Nucleation of superconductivity at a surface in a reversing magnetic field

The linearized Ginzburg–Landau operator H = −∂²/∂x² + (−i∂/∂y − A(x))² acts in the continuum half-plane, with ∂ψ/∂x = 0 at x = 0. The field B = A′ is −1 for 0 < x < 0.5 and 1 for x > 0.5, and A(0) = 0. Enclose E, the bottom of the spectrum.

Bounds are rounded outwards (lower ones down, upper ones up), and the least values of G and the parabolas' minima are rounded down. Gaps come from the printed numbers.

Here A = −x and x − 1 in turn. For ψ = e^(iky)f(x), the potential for f is (A − k)², with lowest level E(k).

From above, take f = 15 − 2x − x² on 0 < x < 3, and 0 elsewhere.
x | ∫f² | ∫f′² | ∫Af² | ∫A²f²
0 to 0.5 | 49913/480 | 19/6 | −48473/1920 | 111371/13440
0.5 to 3 | 18875/96 | 485/6 | 5125/128 | 53625/896
The best k is ⟨A⟩ ≈ 0.0492, with energy 0.2794 + 0.2267 − 0.0024, so E ≤ 0.504.

At k = 0, for any continuous F, expanding ∫(f′ + Ff)² ≥ 0 bounds E(k) by the least of G = F′ − F² + A².
x | F | G | least
0 to 0.25 | 0.36x | 0.36 + 0.8704x² | 0.360
0.25 to 0.5 | 0.01 + 0.32x | 0.3199 − 0.0064x + 0.8976x² | 0.374
0.5 to 0.75 | −0.03 + 0.4x | 1.3991 − 1.976x + 0.84x² | 0.389
0.75 to 1 | −0.12 + 0.52x | 1.5056 − 1.8752x + 0.7296x² | 0.360
1 to 1.25 | −0.2 + 0.6x | 1.56 − 1.76x + 0.64x² | 0.360
1.25 to 1.5 | −0.25 + 0.64x | 1.5775 − 1.68x + 0.5904x² | 0.382
1.5 to 1.75 | −0.25 + 0.64x | 1.5775 − 1.68x + 0.5904x² | 0.385
1.75 to 2 | −0.11 + 0.56x | 1.5479 − 1.8768x + 0.6864x² | 0.365
above 2 | −0.79 + 0.9x | 1.2759 − 0.578x + 0.19x² | 0.879
The boundary term has the right sign, as F(0) = 0 ≥ 0, so E(0) ≥ 0.360, against an uncertified estimate of 0.448.

Outside −3 ≤ k ≤ 2.5, |A − k| ≥ 2.5 for 0 ≤ x ≤ 0.5. Any zero of A − k then has 2.5 magnetic lengths of uniform field on each side. Cut out with Neumann ends, that oscillator starts above 0.98|B|, and the potential is higher everywhere else, so E(k) ≥ 0.98. In between, E(k) − k² is a minimum of functions linear in k, so it's concave and lies above its chords. Fine step potentials bound E(k) at each node:
k | E(k) ≥ | parabola below E back to the last node (rounded) | its minimum
−3 | 8.501 | – | –
−0.6 | 0.723 | k² + 0.3592k + 0.5785 | 0.723 at −0.6
−0.1 | 0.453 | k² + 0.1600k + 0.4590 | 0.453 at −0.1
0 | 0.448 | k² + 0.0500k + 0.4480 | 0.447 at −0.03
0.3 | 0.513 | k² − 0.0833k + 0.4480 | 0.446 at 0.04
1.1 | 0.913 | k² − 0.9000k + 0.6930 | 0.490 at 0.45
2.5 | 0.999 | k² − 3.53857k + 3.59543 | 0.465 at 1.77
The weakest stretch, 0 to 0.3, gives E ≥ 0.446.

Finite elements at k = −0.014 give E ≤ 0.447913. Adding nodes where the bound is weakest, with each E(k) bounded to five places:
nodes | weakest k | lower | gap/max abs(B) | seconds
2 | 0.43 | −3.3 | 3.7 | 0.5
4 | 0.34 | 0.33 | 0.12 | 0.8
7 | 0.04 | 0.4463 | 0.0016 | 1
9 | −0.01 | 0.447843 | 7.0e-5 | 2
With 9 nodes, the parabolas stay above the unrounded upper bound outside [−0.1, 0], so any minimizing k lies there.

At k = −0.014, ⟨x⟩ ≈ 0.80, ⟨(A − k)²⟩ ≈ 0.181 and E″ ≈ 1.5, and the regions hold 0.3687 and 0.6313 of the state (uncertified). The band dips at least 0.552 below the bulk Landau level 1.